Frustrating spins 2 on a butterfly

All 4 sites have spin s = 2. H = Σ J Sᵢ·Sⱼ over 5 bonds:
J = 3 on 2–3, 2–4
J = 2 on 1–2
J = x on 1–3, 1–4
As x rises from 0, bound the first point x* at which the ground state's total spin changes.

Bounds are rounded outwards (lower ones down, upper ones up), and the intercepts and slopes of the states' lines are rounded up. Percentages come from the printed bounds.

Write H = A + xB. For x ≤ 0, Lieb–Mattis applies to the sublattices {1,3,4} and {2}, of spins 3×2 = 6 and 2, so S = 4. Let E be the lowest energy with S = 4, and F that of the other 8 sectors. Certified diagonalization (<0.1 s) gives, at x = 0:
S | multiplets | energy ≥ | slope ⟨B⟩ ≤
0 | 5 | −22.001 | −9.999
1 | 12 | −25.001 | −7.142
2 | 16 | −28.853 | −3.139
3 | 17 | −33.063 | 1.898
4 | 15 | −37.470 | 7.947
5 | 10 | −24.243 | 7.908
6 | 6 | −8.280 | 7.898
7 | 3 | 10.455 | 7.927
The one sector left out has energy ≥ 31.999.

Split B into solvable pieces, with S(…) summing spins:
  S₁·S(3,4) ≥ −2×(4 + 1) = −10
So B ≥ −10. By Weyl, F ≥ −33.063 − 10x while E's state at x = 0 gives E ≤ −37.469 + 7.947x, so x* ≥ 4.406/17.947 ≥ 0.245.

E and F are concave, so they lie above their chords and below their states' lines ⟨A⟩ + x⟨B⟩. The spin holds while one of E's lines is under F's chords, and has changed once one of F's lines is under E's chords. A coarse scan first finds the spin changed at x = 1, so start there.
x = 1: E ≥ −29.559 with line −37.411 + 7.854x, and F ≥ −32.237 (S = 1) with line −24.854 − 7.381x.
  −37.469 + 7.947x minus F's chord is −4.406 at 0 and 2.715 at 1, so x* ≥ 1×4.406/7.121 ≥ 0.61.
  S = 3's line from x = 0, −33.062 + 1.898x, minus E's chord is 4.408 at 0 and −1.605 at 1, so x* ≤ 1×4.408/6.013 ≤ 0.74.
x = 0.7: E ≥ −31.922 with line −37.45 + 7.898x, and F ≥ −31.762 (S = 3) with line −33.024 + 1.805x.
  [0, 0.7] is safe: at worst, at 0.7, −31.921 < −31.762.
  −37.45 + 7.898x minus F's chord is −0.1594 at 0.7 and 2.685 at 1, so x* ≥ 0.7 + 0.3×0.1594/2.8444 ≥ 0.7168.
  −33.024 + 1.805x minus E's chord is 0.1615 at 0.7 and −1.66 at 1, so x* ≤ 0.7 + 0.3×0.1615/1.8215 ≤ 0.7266.
x = 0.73: E ≥ −31.685 with line −37.4476 + 7.8942x, and F ≥ −31.7079 (S = 3) with line −33.02 + 1.7976x.
  −37.4476 + 7.8942x minus F's chord is −0.15966 at 0.7 and 0.023066 at 0.73, so x* ≥ 0.7 + 0.03×0.15966/0.182726 ≥ 0.7262.
  −33.02 + 1.7976x minus E's chord is 0.16032 at 0.7 and −0.022752 at 0.73, so x* ≤ 0.7 + 0.03×0.16032/0.183072 ≤ 0.7263.

So 0.7262 ≤ x* ≤ 0.7263. The width is 0.014% of the lower end, and Weyl's bound reached 34% of that end. To first order in x, S = 3 would cross at (−33.063 + 37.47)/(7.947 − 1.898) ≈ 0.729. Classical spins start to cant near 0.750. Further diagonalization finds a ground state with S = 3 at x = 0.728; S = 1 at x = 1; S = 0 at x = 2, 3, 4, 6, 10 and 20.